Thermal magnetization of the spin-½ Ising ferromagnet in a tilted field on the chain of linked triangles at T = 4

The infinite chain of linked triangles has sites A, B and C in each cell (x). The bonds are A–B, A–C, A–C(−1), B–C and their translates, where a bare letter means cell 0. Each site has Pauli matrices X, Y, Z, and H is the sum of −ZᵢZⱼ over bonds and −Xᵢ − Zᵢ over sites. Bound ⟨Z₁⟩, where spin 1 is on A, in any equilibrium state at temperature T = 4 that has all of H's symmetries.

Bounds are rounded outwards (lower ones down, upper ones up), unless marked "about". Gaps come from the printed numbers.

In equilibrium no local operator a can lower the free energy, which gives the energy–entropy balance ⟨a†[H,a]⟩/T ≥ ⟨a†a⟩ ln(⟨a†a⟩/⟨aa†⟩). The right side is convex, and so at least its tangent (1 + t)⟨a†a⟩ − c⟨aa†⟩ whenever c ≥ eᵗ.

Number the nearby sites 2 = B, 3 = C, 4 = C(−1). Then [H, X₁] = −2iY₁Z₂ − 2iY₁Z₃ − 2iY₁Z₄ − 2iY₁ and [H, Z₁] = 2iY₁, and so on. Symmetry, with complex conjugation, reduces the averages needed below to m₁ = ⟨Z₁⟩, m₂ = ⟨Z₂⟩, m₃ = ⟨X₁⟩, m₄ = ⟨Z₁Z₂Z₃⟩, m₅ = ⟨Z₁Z₃⟩, m₆ = ⟨Z₁Z₄⟩, m₇ = ⟨Z₁Z₂⟩, m₈ = ⟨X₂⟩, m₉ = ⟨X₁Z₂⟩, m₁₀ = ⟨Z₁X₂⟩, m₁₁ = ⟨Z₁Z₂Z₄⟩, m₁₂ = ⟨Z₂Z₄⟩, m₁₃ = ⟨X₁Z₃⟩ and m₁₄ = ⟨X₁Z₄⟩. Each inequality is scaled to whole numbers.

For a lower bound:
a = X₁X₂ + iY₁X₂ has ⟨a†a⟩ = 2 − 2m₁, ⟨aa†⟩ = 2 + 2m₁ and ⟨a†[H,a]⟩ = −4 − 4m₁ + 4m₂ + 2m₃ − 4m₄ + 4m₅ + 4m₆, and with t = 1/2, c = 5/3 gives −4 + 32m₁ + 6m₂ + 3m₃ − 6m₄ + 6m₅ + 6m₆ ≥ 0.
a = X₁X₂ − iX₁Y₂ + iY₁X₂ + Y₁Y₂ has ⟨a†a⟩ = 4 − 4m₁ + 4m₂ − 4m₇, ⟨aa†⟩ = 4 + 4m₁ − 4m₂ − 4m₇ and ⟨a†[H,a]⟩ = −8m₁ + 4m₃ + 8m₆ + 4m₈ + 4m₉ − 4m₁₀ + 8m₁₁ − 8m₁₂, and with t = 1/2, c = 5/3 gives 2 + 32m₁ − 38m₂ + 3m₃ + 6m₆ − 2m₇ + 3m₈ + 3m₉ − 3m₁₀ + 6m₁₁ − 6m₁₂ ≥ 0.
a = X₁ + iY₁ + Z₁ has ⟨a†a⟩ = 3 − 2m₁ + 2m₃, ⟨aa†⟩ = 3 + 2m₁ − 2m₃ and ⟨a†[H,a]⟩ = −6m₁ − 4m₂ + 2m₃ + 4m₅ + 4m₆ + 4m₇ − 2m₉ − 2m₁₃ − 2m₁₄, and with t = 1, c = 11/4 gives 9 + 32m₁ − 4m₂ − 36m₃ + 4m₅ + 4m₆ + 4m₇ − 2m₉ − 2m₁₃ − 2m₁₄ ≥ 0.
a = X₁ − X₁Z₂ + iY₁ − iY₁Z₂ has ⟨a†a⟩ = 4 − 4m₁ − 4m₂ + 4m₇, ⟨aa†⟩ = 4 + 4m₁ − 4m₂ − 4m₇ and ⟨a†[H,a]⟩ = −16m₁ + 4m₃ − 8m₄ + 8m₅ + 8m₆ + 8m₇ + 4m₈ − 4m₉ − 4m₁₀ − 8m₁₁ + 8m₁₂, and with t = 1, c = 11/4 gives 3 + 15m₁ − 3m₂ + m₃ − 2m₄ + 2m₅ + 2m₆ − 17m₇ + m₈ − m₉ − m₁₀ − 2m₁₁ + 2m₁₂ ≥ 0.
a = X₂ + iY₂ + Z₁X₂ + iZ₁Y₂ has ⟨a†a⟩ = 4 + 4m₁ − 4m₂ − 4m₇, ⟨aa†⟩ = 4 + 4m₁ + 4m₂ + 4m₇ and ⟨a†[H,a]⟩ = −16 − 24m₁ + 16m₂ + 4m₃ + 8m₄ − 8m₅ + 24m₇ + 4m₈ − 4m₉ + 4m₁₀, and with t = −1, c = 3/8 gives −5 − 9m₁ + 11m₂ + 2m₃ + 4m₄ − 4m₅ + 15m₇ + 2m₈ − 2m₉ + 2m₁₀ ≥ 0.
Added with weights 16, 8, 4, 24, 27, these make −75 + 1013m₁ + m₂ + 6m₃ − 36m₄ + 52m₅ + 208m₆ − 3m₇ + 102m₈ − 62m₉ + 6m₁₀ − 8m₁₃ − 8m₁₄ ≥ 0. As no m exceeds 1 in size, m₁ ≥ −417/1013, about −0.412.

For an upper bound:
a = X₁ − iY₁ has ⟨a†a⟩ = 2 + 2m₁, ⟨aa†⟩ = 2 − 2m₁ and ⟨a†[H,a]⟩ = 4 + 12m₁ + 4m₂ + 2m₃ + 4m₅ + 4m₆ + 4m₇, and with t = 2, c = 15/2 gives 20 − 36m₁ + 2m₂ + m₃ + 2m₅ + 2m₆ + 2m₇ ≥ 0.
As no m exceeds 1 in size, m₁ ≤ 29/36, about 0.806.

Imposing this for every a on k connected sites, at 12 equally spaced t up to ±1.1, with stationarity and positive density matrices on k + 1 sites, is a semidefinite program. Gaps are relative to a 14-site cluster's uncertified 0.46.
k | shapes of k sites | unknown averages | m₁ ≥ | m₁ ≤ | gap | time
1 | 2 | 17 | −0.395 | 0.859 | 273% | 0.3 s
2 | 3 | 65 | 0.237 | 0.654 | 91% | 0.6 s
3 | 3 | 323 | 0.370 | 0.543 | 38% | 12 s

At k = 3, the range is [−0.750, 0.968] without the balance inequalities, [0.325, 0.968] with only the negative t, [0.215, 0.549] with only the positive t, and [0.354, 0.593] with four t up to ±0.9. Leaving out stationarity gives [0.352, 0.554]. At other temperatures, with the t spaced to suit, it is [0.071, 0.080] at T = 16, [0.158, 0.201] at T = 8, [0.734, 0.939] at T = 2 and [0.948, 0.968] at T = 1.